Bounds on the pair-binding energy of a 12-site piece of the triangular lattice in the attractive Hubbard model

The sites, with one orbital each, lie on a triangular grid:

         1
       2   3   4   5
 6   7       8   9
  10  11      12

The 18 nearest-neighbour bonds are 1–2–3–4–5, 6–7, 8–9, 10–11, 1–3, 2–7, 3–8, 4–8, 4–9, 5–9, 6–10, 7–10, 7–11, 8–12 and 9–12. The Hamiltonian is H = −t Σ hᵢⱼ + U Σ nᵢ↑nᵢ↓, where hᵢⱼ = Σσ (c†ᵢσ cⱼσ + h.c.) hops along a bond. Here t = 1 and U = −3, so energies are in units of t.

E(N) is the lowest energy of this finite lattice model with N electrons and any spin. We bound Δ = E(12) + E(10) − 2E(11).

Bounds are rounded outwards (lower ones down, upper ones up). Differences and percentages come from the printed numbers.

The one-electron levels are −3.356, −2.727, −1.833, −0.618, −0.068, 0, 0.553, 1.329, 1.386, 1.618, 1.716 and 2, so 11 free electrons leave an open shell, with one in the orbital at 0. Site by site, the frontier orbital is (0, 0, 0, 0, 0, 0.71, 0, 0, 0, 0, −0.71, 0) at 0.

energy | N = 10 | N = 11 | N = 12 | second difference
free electrons | −17.204 | −17.204 | −17.204 | 0.000
least interaction energy | −15 | −15 | −18 | −3
best determinant found (upper bounds) | −24.471 | −25.607 | −27.355 | −0.612
Lanczos vector (upper bounds) | −25.599 | −26.631 | −28.441 | −0.778

The Lanczos vectors have spins 0, 1/2 and 0. To prove Δ < 0, a lower bound on E(11) must exceed the mean of its neighbours' upper bounds, −27.02. For each N we minimize ⟨H⟩ over moments for which ⟨A†B⟩ is a positive semidefinite matrix and ⟨A†(Σnᵢ − N)⟩ = 0, averaging over the four permutations of the sites that preserve H, and verify the dual solution in interval arithmetic. For N = 11 every multiplet has a member with total Sᶻ = ½, so that is fixed too. Rung 0 draws A and B from 1, cᵢσ, nᵢ, nᵢ↑nᵢ↓, cᵢ↑cᵢ↓ and the spins Sᵢ, and each later rung adds a family, all together with adjoints, spin-rotated images and i ↔ j.

rung | added | most moments | seconds | E(10) ≥ | E(11) ≥ | E(12) ≥ | Δ ≥ | Δ ≤
0 | – | 538 | 0.6 | −32.204 | −32.204 | −35.204 | −14.146 | 10.368
1 | nᵢ↓cᵢ↑ on the 12 sites | 772 | 0.9 | −26.621 | −27.702 | −29.407 | −2.766 | 1.364
2 | c†ⱼ↓cᵢ↑cᵢ↓ on the 18 bonds | 2007 | 5.2 | −26.472 | −27.439 | −29.151 | −2.361 | 0.838
3 | nᵢcⱼ↑ on the 18 bonds | 3962 | 25 | −25.918 | −26.972 | −28.686 | −1.342 | −0.096

Rung 3 is the first to prove Δ < 0, so no chemical potential makes N = 11 the ground state. Moving one electron between two separate copies that hold 11 each lowers their total energy by 0.096 to 1.342. The last brackets on the three energies are 0.319, 0.341 and 0.245 wide, which makes that on Δ 1.246 wide, or 160% of the trial states' |Δ|.

Rung 2 gives these bounds when it is told less about the sector. With only the mean number fixed, it admits an equal mixture of 10 and 12 electrons, so no list of operators could prove Δ < 0.

rung 2 with | E(10) ≥ | E(11) ≥ | E(12) ≥ | Δ ≥ | Δ ≤
no condition on Sᶻ | −26.472 | −27.891 | −29.151 | −2.361 | 1.742
only ⟨Σnᵢ⟩ = N | −26.473 | −27.891 | −29.151 | −2.362 | 1.742

These are some of the last rung's uncertified moments, with the symmetry-averaged trial states' in brackets.

moment | N = 10 | N = 11 | N = 12
⟨n₁⟩ | 0.600 (0.580) | 0.625 (0.562) | 0.688 (0.642)
⟨n₂⟩ | 0.882 (0.816) | 0.934 (0.884) | 1.072 (1.083)
⟨n₃⟩ | 0.875 (0.817) | 0.902 (0.873) | 0.987 (0.968)
⟨n₄⟩ | 0.788 (0.737) | 0.810 (0.762) | 0.863 (0.863)
⟨n₅⟩ | 1.171 (1.134) | 1.218 (1.222) | 1.328 (1.405)
⟨n₆⟩ | 0.870 (1.111) | 1.241 (1.454) | 1.437 (1.469)
⟨n₇⟩ | 0.714 (0.664) | 0.722 (0.642) | 0.707 (0.618)
Σ⟨nᵢ↑nᵢ↓⟩ | 3.397 (3.334) | 3.762 (3.616) | 4.389 (4.305)

Around other electron numbers, rung 2 gives:

N | E(N) ≥ | E(N) ≤ | Δ ≥ | trial Δ | Δ ≤
7 | −20.860 | −20.345 | – | – | –
8 | −23.242 | −22.711 | 0.108 | 1.323 | 2.385
9 | −24.454 | −23.754 | −2.206 | −0.802 | 0.598
10 | −26.472 | −25.599 | −0.695 | 0.813 | 2.559
11 | −27.439 | −26.631 | −2.361 | −0.778 | 0.838
12 | −29.151 | −28.441 | −0.411 | 1.283 | 2.703
13 | −29.854 | −28.968 | −2.457 | −1.108 | 0.664
14 | −31.242 | −30.603 | −0.360 | 1.508 | 2.786
15 | −31.712 | −30.730 | – | – | –